Temple and Lehmann bounds for a Coulomb-plus-square-root potential for charmonium in the s wave

In the continuum in three dimensions, H = −0.625∇² + V(r), in GeV and GeV⁻¹, for two quarks of mass 1.6, with V(r) = −0.2/r + 0.7√r. Bound the lowest level E with ℓ = 0, using N-term polynomials in r times r e^(−0.7r) or in r² times r e^(−0.175r²) as reduced radial functions. Errors are relative to the kinetic energy.

Bounds are rounded outwards (lower ones down, upper ones up), and Temple's parameter ρ is rounded down. Errors and the gap come from the printed numbers.

Temple's bound, E ≥ ⟨H⟩ − σ²/(ρ − ⟨H⟩) with σ² = ⟨H²⟩ − ⟨H⟩², follows from (H − E)(H − ρ) ≥ 0. It needs a ρ above ⟨H⟩ and no higher than the rest of this sector's spectrum. Interval arithmetic shows V ≥ 1.8252 − 0.0075411/sinh²(0.28r) − 1.3902525 sech²(0.28r). That Pöschl–Teller potential, a constant plus 0.625[α²s(s − 1)/sinh²(αr) − α²b(b + 1) sech²(αr)] with α = 0.28, s = 0.81 and b = 4.85, adds 0.625[−α²(b − s − 2n)²] to that constant for n nodes. It therefore has its second level at 1.8252 + 0.625[−(0.28·2.04)²] ≈ 1.6213, so take ρ = 1.62. For reference, node counting gives 1.12577246 < E < 1.12577247, with a kinetic energy near 0.307. The tables give the N-term Ritz upper bound, that state's variance and Temple bound, and Lehmann's lower bound. Brackets give errors from the middle of the node count's interval.

For u = r e^(−0.7r), Hu/u = 0.675/r − 0.30625 + 0.7√r. ⟨1/r⟩ = 0.7 and ⟨√r⟩ = 15√35 √π/112 ≈ 1.40437, so ⟨H⟩ ≈ 1.14931. The square is 0.455625/r² − 0.4134375/r + 0.945/√r + 0.0937890625 − 0.42875√r + 0.49r, so ⟨H²⟩ ≈ 0.44651 − 0.28941 + 0.74319 + 0.09379 − 0.60212 + 1.05000 ≈ 1.44196 and σ² ≈ 0.12105. Temple subtracts 0.12105/0.47069 ≈ 0.2572.
With u normalized and ru added, the matrices of 1, H and H² are S ≈ [[1, 2.14286], [2.14286, 6.12245]], H ≈ [[1.14931, 2.4764], [2.4764, 8.09602]] and G ≈ [[1.44196, 2.68689], [2.68689, 11.5636]]. From the unrounded entries, Ritz's equation is λ² − 2.95272λ + 2.07256 ≈ 0. Lehmann's bound, the best Temple bound in the span, is the root below ρ of det(G − ρH − λ(H − ρS)), here λ² − 8.62175λ + 8.34026 ≈ 0.
N | Ritz | its σ² | its Temple bound | Lehmann
1 | 1.150 (7.9%) | 0.121 | 0.892 (76%) | 0.892 (76%)
2 | 1.150 (7.9%) | 0.1332 | 0.866 (85%) | 1.110 (5.1%)
3 | 1.1314 (1.8%) | 0.0197 | 1.091 (11%) | 1.1231 (0.87%)
4 | 1.12612 (0.11%) | 0.000789 | 1.1245 (0.41%) | 1.12514 (0.21%)
6 | 1.125854 (0.027%) | 0.000994 | 1.1238 (0.64%) | 1.12547 (0.099%)
8 | 1.1257738 (0.00043%) | 0.0000114 | 1.125750 (0.0073%) | 1.125761 (0.0037%)
At N = 8 (60 ms), the Ritz state's innermost 1% of probability carries 73% of σ², and its outermost 1% carries 16%. The node count's ρ = 1.668 would take Lehmann's bound to 1.1257644 (0.0026%).

For u = r e^(−0.175r²), Hu/u = −0.2/r + 0.65625 + 0.7√r − 0.0765625r². ⟨1/r⟩ = √35/(5√π) ≈ 0.6675581, ⟨√r⟩ ≈ 1.348289 and ⟨r²⟩ = 30/7 ≈ 4.285714, so ⟨H⟩ ≈ 1.138416. The square is 0.04/r² − 0.2625/r − 0.28/√r + 0.4306640625 + 0.91875√r + 0.520625r − 0.10048828125r² − 0.1071875r^(5/2) + 0.00586181640625r⁴, so ⟨H²⟩ ≈ 0.028000 − 0.175234 − 0.220268 + 0.430664 + 1.238741 + 0.992993 − 0.430664 − 0.722599 + 0.179443 ≈ 1.321076 and σ² ≈ 0.025085. Temple subtracts 0.025085/0.48158 ≈ 0.05209.
Adding r²u gives S ≈ [[1, 4.28571], [4.28571, 30.6122]], H ≈ [[1.13842, 4.8063], [4.8063, 42.2642]] and G ≈ [[1.32108, 5.44346], [5.44346, 62.7568]]. From the unrounded entries, Ritz's equation is λ² − 2.93321λ + 2.04279 ≈ 0. Lehmann's is λ² − 3.30771λ + 2.41360 ≈ 0.
N | Ritz | its σ² | its Temple bound | Lehmann
1 | 1.139 (4.3%) | 0.0251 | 1.086 (13%) | 1.086 (13%)
2 | 1.138 (4.0%) | 0.0246 | 1.086 (13%) | 1.086 (13%)
3 | 1.1281 (0.76%) | 0.0127 | 1.102 (7.7%) | 1.106 (6.4%)
4 | 1.1278 (0.66%) | 0.0120 | 1.103 (7.4%) | 1.106 (6.4%)
6 | 1.12659 (0.27%) | 0.00858 | 1.109 (5.5%) | 1.112 (4.5%)
8 | 1.12624 (0.15%) | 0.00696 | 1.112 (4.5%) | 1.114 (3.8%)
At N = 8 (0.1 s), the Ritz state's innermost 1% of probability carries 77% of σ², and its outermost 1% carries 2%.

With ρ = 1.62, the tables give at best 1.125761 ≤ E ≤ 1.1257738, a gap of 0.0042%.